The Neumann gap of a polyomino of 22 squares

· A · · B · ·
· C D E F G ·
· H I J K L M
· · N O P Q ·
R S T U V · ·

With ∂ψ/∂n = 0 on the boundary of these 22 unit squares, the continuum −∇² has λ₁ = 0. Bound λ₂. Refine the bounds with high-order elements.

Bounds are rounded outwards (lower ones down, upper ones up). Widths come from the printed bounds.

Let m be the mean of ψ on a square. Over adjacent pairs, Σ(m − m′)² ≤ ∫|∇ψ|², and the variance within the squares is at most ∫|∇ψ|²/π². Adding the variances between and within them gives 1/λ₂ ≤ 1/a + 1/π², where a is the gap of the squares' graph Laplacian.

Dropping CH, DI, FK, GL, NO, OP, PQ, TU and UV leaves a tree. Join every pair of squares by its path. By Cauchy–Schwarz, 22/a is at most the largest total length of the paths through one link.

link | smaller side | sizes | each side's summed distances to it | total length
EJ | ABCDEFG | 7, 15 | 11, 34 | 7×15 + 15×11 + 7×34 = 508
IJ | HINRST | 6, 16 | 11, 35 | 6×16 + 16×11 + 6×35 = 482
JK | KLMPQV | 6, 16 | 8, 38 | 6×16 + 16×8 + 6×38 = 452
IN | NRST | 4, 18 | 6, 52 | 4×18 + 18×6 + 4×52 = 388
NT | RST | 3, 19 | 3, 70 | 3×19 + 19×3 + 3×70 = 324
DE | ACD | 3, 19 | 3, 54 | 3×19 + 19×3 + 3×54 = 276
KL | LMQ | 3, 19 | 2, 57 | 3×19 + 19×2 + 3×57 = 266
EF | BFG | 3, 19 | 2, 55 | 3×19 + 19×2 + 3×55 = 260
ST | RS | 2, 20 | 1, 89 | 2×20 + 20×1 + 2×89 = 238
CD | AC | 2, 20 | 1, 73 | 2×20 + 20×1 + 2×73 = 206
KP | PV | 2, 20 | 1, 59 | 2×20 + 20×1 + 2×59 = 178
JO | OU | 2, 20 | 1, 49 | 2×20 + 20×1 + 2×49 = 158
RS | R | 1, 21 | 0, 109 | 21 + 109 = 130
AC | A | 1, 21 | 0, 93 | 21 + 93 = 114
PV | V | 1, 21 | 0, 79 | 21 + 79 = 100
LM | M | 1, 21 | 0, 77 | 21 + 77 = 98
LQ | Q | 1, 21 | 0, 77 | 21 + 77 = 98
BF | B | 1, 21 | 0, 75 | 21 + 75 = 96
FG | G | 1, 21 | 0, 75 | 21 + 75 = 96
OU | U | 1, 21 | 0, 69 | 21 + 69 = 90
HI | H | 1, 21 | 0, 61 | 21 + 61 = 82

So a ≥ 11/254 and λ₂ ≥ 0.0431. The full Laplacian has the diagonal (1, 1, 3, 3, 3, 4, 2, 2, 4, 4, 4, 4, 1, 3, 4, 4, 2, 1, 2, 3, 3, 2). With 0.214 taken off it, the pivots are 0.786, 0.786, 1.51, 2.13, 2.32, 2.08, 1.31, 0.866, 0.957, 0.726, −1.15, 7.85, 0.659, 4.26, 4.36, 3.63, 0.986, 0.786, 0.514, 0.468, 0.317, 0.111. Only K's is negative, so a > 0.214 and λ₂ ≥ 0.209. From above, try a bilinear ψ with these corner values:

 · −3 −3  · −7 −7  ·  ·
 · −2 −2 −3 −6 −7 −7  ·
 · −1 −1 −2 −4 −6 −7 −7
 · −1  1  1 −2 −4 −6 −7
22 19 10  4  1 −2 −4  ·
22 19 13  6  2  1  ·  ·

Summed from A to V, ∫|∇ψ|² = (6 + 4 + 6 + 12 + 52 + 28 + 4 + 16 + 40 + 76 + 48 + 28 + 4 + 306 + 108 + 76 + 48 + 54 + 360 + 292 + 88 + 52)/6 = 854/3, ∫ψ² = (228 + 1642 + 84 + 150 + 532 + 1204 + 1642 + 16 + 22 + 148 + 600 + 1204 + 1642 + 720 + 90 + 148 + 600 + 15156 + 8550 + 2596 + 424 + 34)/36 = 9358/9 and ∫ψ = −1. Without its mean, ψ gives λ₂ ≤ 0.274. On triangles of diameter h, Crouzeix–Raviart elements with Liu's correction, and conforming linear ones, give these lower and upper bounds:

h | edges | lower | upper | width/upper | time
1 | 146 | 0.229 | 0.273 | 16% | 10 ms
1/2 | 556 | 0.241 | 0.258 | 6.6% | 20 ms
1/4 | 2168 | 0.2460 | 0.2524 | 2.5% | 50 ms
1/8 | 8560 | 0.2479 | 0.2504 | 1.0% | 0.4 s (also bounding λ₃ to λ₆)

The finest mesh also proves λ₃ ≥ ρ = 0.309. For a normalized trial state u of energy Λ < ρ and a field σ with div σ = −Λu and σ·n = 0 on the walls, let η² = ∫|σ − ∇u|². Lehmann–Goerisch gives 1/λ₂ ≤ 1/Λ + ρη²/(Λ²(ρ − Λ)).

degree | triangles | η² | lower | upper Λ | width/upper | time
2 | 88 | 0.0046 | 0.229 | 0.253 | 9.5% | 20 ms
3 | 280, graded | 6.1×10⁻⁵ | 0.24884 | 0.24916 | 0.13% | 50 ms
4 | 472, graded | 1.74×10⁻⁶ | 0.2491063 | 0.2491153 | 0.0036% | 0.1 s